Sturmian bounds for H₇⁶⁺ as a piece of the face-centred cubic lattice

Nuclei 1–7, each of charge 1, are fixed at (0,0,0), (0,1,1), (0,2,2), (1,0,1), (1,1,2), (1,2,1) and (2,1,1), in units of 1.5/√2. An electron in ℝ³, at distances r₁, …, r₇ from them, has H = −½Δ − 1/r₁ − … − 1/r₇ in atomic units. We enclose its ground energy E.

Bounds are rounded outwards (lower ones down, upper ones up), and the ratios Mv/v up for E's lower bound and down for its upper one. Gaps and percentages of −E come from the printed bounds.

The point group is C₁, and no two sites are equivalent. The table gives the distances Rᵢⱼ, the potential of the other charges Zⱼ, and ⟨H⟩ (rounded up) in each nucleus's own 1s orbital. Distances, overlaps and matrices are shown rounded, but used unrounded.
site | to 1 | to 2 | to 3 | to 4 | to 5 | to 6 | to 7 | Σ Zⱼ/Rᵢⱼ | 1s energy
1 | 0 | 1.5 | 3 | 1.5 | 2.60 | 2.60 | 2.60 | 2.82 | −3.12
2 | 1.5 | 0 | 1.5 | 1.5 | 1.5 | 1.5 | 2.12 | 3.80 | −3.86
3 | 3 | 1.5 | 0 | 2.60 | 1.5 | 1.5 | 2.60 | 3.10 | −3.33
4 | 1.5 | 1.5 | 2.60 | 0 | 1.5 | 2.12 | 1.5 | 3.52 | −3.66
5 | 2.60 | 1.5 | 1.5 | 1.5 | 0 | 1.5 | 1.5 | 3.72 | −3.79
6 | 2.60 | 1.5 | 1.5 | 2.12 | 1.5 | 0 | 1.5 | 3.52 | −3.66
7 | 2.60 | 2.12 | 2.60 | 1.5 | 1.5 | 1.5 | 0 | 3.24 | −3.45
Site 2 gives E ≤ −3.86, and merging all 7 units of charge gives E ≥ −24.5.

In the inner product of −½Δ + k²/2, k/rᵢ = Σₙ Pᵢₙ/n, where Pᵢₙ projects on the n² Sturmians of shell n about site i (hydrogen orbitals, all with exponent k). So H ≥ −k²/2 exactly when K = Σ ZᵢPᵢₙ/n is at most k (Birman–Schwinger). Past shell N, replacing 1/n by 1/(N+1) raises K and gives a lower bound on E, while replacing it by 0 gives an upper bound. As Σₙ Pᵢₙ = 1, either leaves a finite matrix.

For N = 1, K ≤ 3.5 + ½Σ ZᵢPᵢ₁, and that sum's nonzero eigenvalues are those of Mᵢⱼ = S(Rᵢⱼ)Zⱼ, with the overlap S(R) = (1+kR)e^(−kR). For a positive v, the top one lies between the least and greatest (Mv)ᵢ/vᵢ (Collatz–Wielandt). At k = 4.1, S(1.5) = 0.015, S(2.12) = 0.0016 and the rest are under 0.0005. Here are M and a v:
M | 1 | 2 | 3 | 4 | 5 | 6 | 7 | v | Mv/v
1 | 1 | 0.015 | <0.001 | 0.015 | <0.001 | <0.001 | <0.001 | 1 | 1.032
2 | 0.015 | 1 | 0.015 | 0.015 | 0.015 | 0.015 | 0.002 | 1 | 1.078
3 | <0.001 | 0.015 | 1 | <0.001 | 0.015 | 0.015 | <0.001 | 1 | 1.047
4 | 0.015 | 0.015 | <0.001 | 1 | 0.015 | 0.002 | 0.015 | 1 | 1.063
5 | <0.001 | 0.015 | 0.015 | 0.015 | 1 | 0.015 | 0.015 | 1 | 1.077
6 | <0.001 | 0.015 | 0.015 | 0.002 | 0.015 | 1 | 0.015 | 1 | 1.063
7 | <0.001 | 0.002 | <0.001 | 0.015 | 0.015 | 0.015 | 1 | 1 | 1.048
So K ≤ 3.5 + 1.078/2 ≤ 4.1, and E ≥ −8.405.
For the upper bound, K ≥ Σ ZᵢPᵢ₁. At k = 1.9, S(1.5) = 0.223, S(2.12) = 0.089, S(2.60) = 0.043 and S(3) = 0.022. Here are M and a v:
M | 1 | 2 | 3 | 4 | 5 | 6 | 7 | v | Mv/v
1 | 1 | 0.223 | 0.022 | 0.223 | 0.043 | 0.043 | 0.043 | 4 | 1.943
2 | 0.223 | 1 | 0.223 | 0.223 | 0.223 | 0.223 | 0.089 | 7 | 1.954
3 | 0.022 | 0.223 | 1 | 0.043 | 0.223 | 0.223 | 0.043 | 5 | 2.002
4 | 0.223 | 0.223 | 0.043 | 1 | 0.223 | 0.089 | 0.223 | 6 | 1.978
5 | 0.043 | 0.223 | 0.223 | 0.223 | 1 | 0.223 | 0.223 | 7 | 1.946
6 | 0.043 | 0.223 | 0.223 | 0.089 | 0.223 | 1 | 0.223 | 6 | 2.008
7 | 0.043 | 0.089 | 0.043 | 0.223 | 0.223 | 0.223 | 1 | 5 | 2.048
So K reaches 1.943 ≥ 1.9, and E ≤ −1.805.

More shells, with k tuned, give these bounds in interval arithmetic.
N | functions | tail 7/(N+1) | lower | upper | gap/(−E) | time
1 | 7 | 7/2 | −8.14 | −1.87 | 136% | 50 ms
2 | 35 | 7/3 | −5.22 | −3.08 | 46% | 40 ms
3 | 98 | 7/4 | −4.74 | −4.01 | 16% | 60 ms
4 | 210 | 7/5 | −4.66 | −4.45 | 4.6% | 0.1 s
6 | 637 | 1 | −4.629 | −4.601 | 0.61% | 0.5 s
8 | 1428 | 7/9 | −4.624 | −4.611 | 0.28% | 2.9 s
9 | 1995 | 7/10 | −4.6221 | −4.6131 | 0.20% | 5.7 s
From N = 6 to 9 the gap falls like N^−2.8. The upper bound passes site 2's −3.86 by N = 3. An uncertified Ritz calculation in 337 Gaussians gives −4.6189.

A cut only misprices the weight beyond it. Here, uncertified, are the N = 9 trial state's weights ⟨Pᵢₙ⟩ in percent, the Gaussians' ⟨1/rᵢ⟩ = −∂E/∂Zᵢ, and the same derivative of the N = 2 lower bound.
site | n=1 | 2 | 3 | 4 | 5 | 6 | n>6 | ⟨1/rᵢ⟩ | at N=2
1 | 2.0 | 9.5 | 25.6 | 33.8 | 20.8 | 5.6 | 2.7 | 0.534 | 0.891
2 | 23.2 | 37.7 | 29.6 | 7.8 | 0.5 | 0.4 | 0.8 | 0.995 | 1.28
3 | 5.8 | 20.0 | 36.2 | 27.4 | 7.7 | 1.3 | 1.6 | 0.673 | 1.04
4 | 12.8 | 29.2 | 35.3 | 18.0 | 3.0 | 0.6 | 1.1 | 0.818 | 1.12
5 | 22.0 | 39.0 | 30.5 | 6.7 | 0.6 | 0.4 | 0.8 | 0.987 | 1.32
6 | 14.6 | 32.7 | 35.8 | 13.9 | 1.4 | 0.6 | 1.0 | 0.862 | 1.19
7 | 7.8 | 23.6 | 37.3 | 24.1 | 4.9 | 0.9 | 1.4 | 0.723 | 1.05
So ⟨−½Δ⟩ ≈ −4.619 + 0.534 + 0.995 + 0.673 + 0.818 + 0.987 + 0.862 + 0.723 ≈ 0.97. Cutting only some sites from 6 shells to 2 drops the lower bound from −4.629 to −4.780 for {1} (3.3% of −E), −4.715 for {3} (1.9%), −4.698 for {7} (1.5%), −4.680 for {4} (1.1%), −4.667 for {6} (0.82%), −4.652 for {2} (0.50%) and −4.650 for {5} (0.46%).

Changing the charge of {7}, at N = 6:
charge | E
0.25 | [−4.133, −4.107]
0.5 | [−4.290, −4.264]
0.75 | [−4.455, −4.428]
1 | [−4.629, −4.601]
1.25 | [−4.820, −4.788]
1.5 | [−5.038, −4.994]
E is concave in it, with slope −⟨1/r₇⟩. So the chords from 1 to 0.25 and 1.5 prove 0.62 ≤ ⟨1/r₇⟩ ≤ 0.874.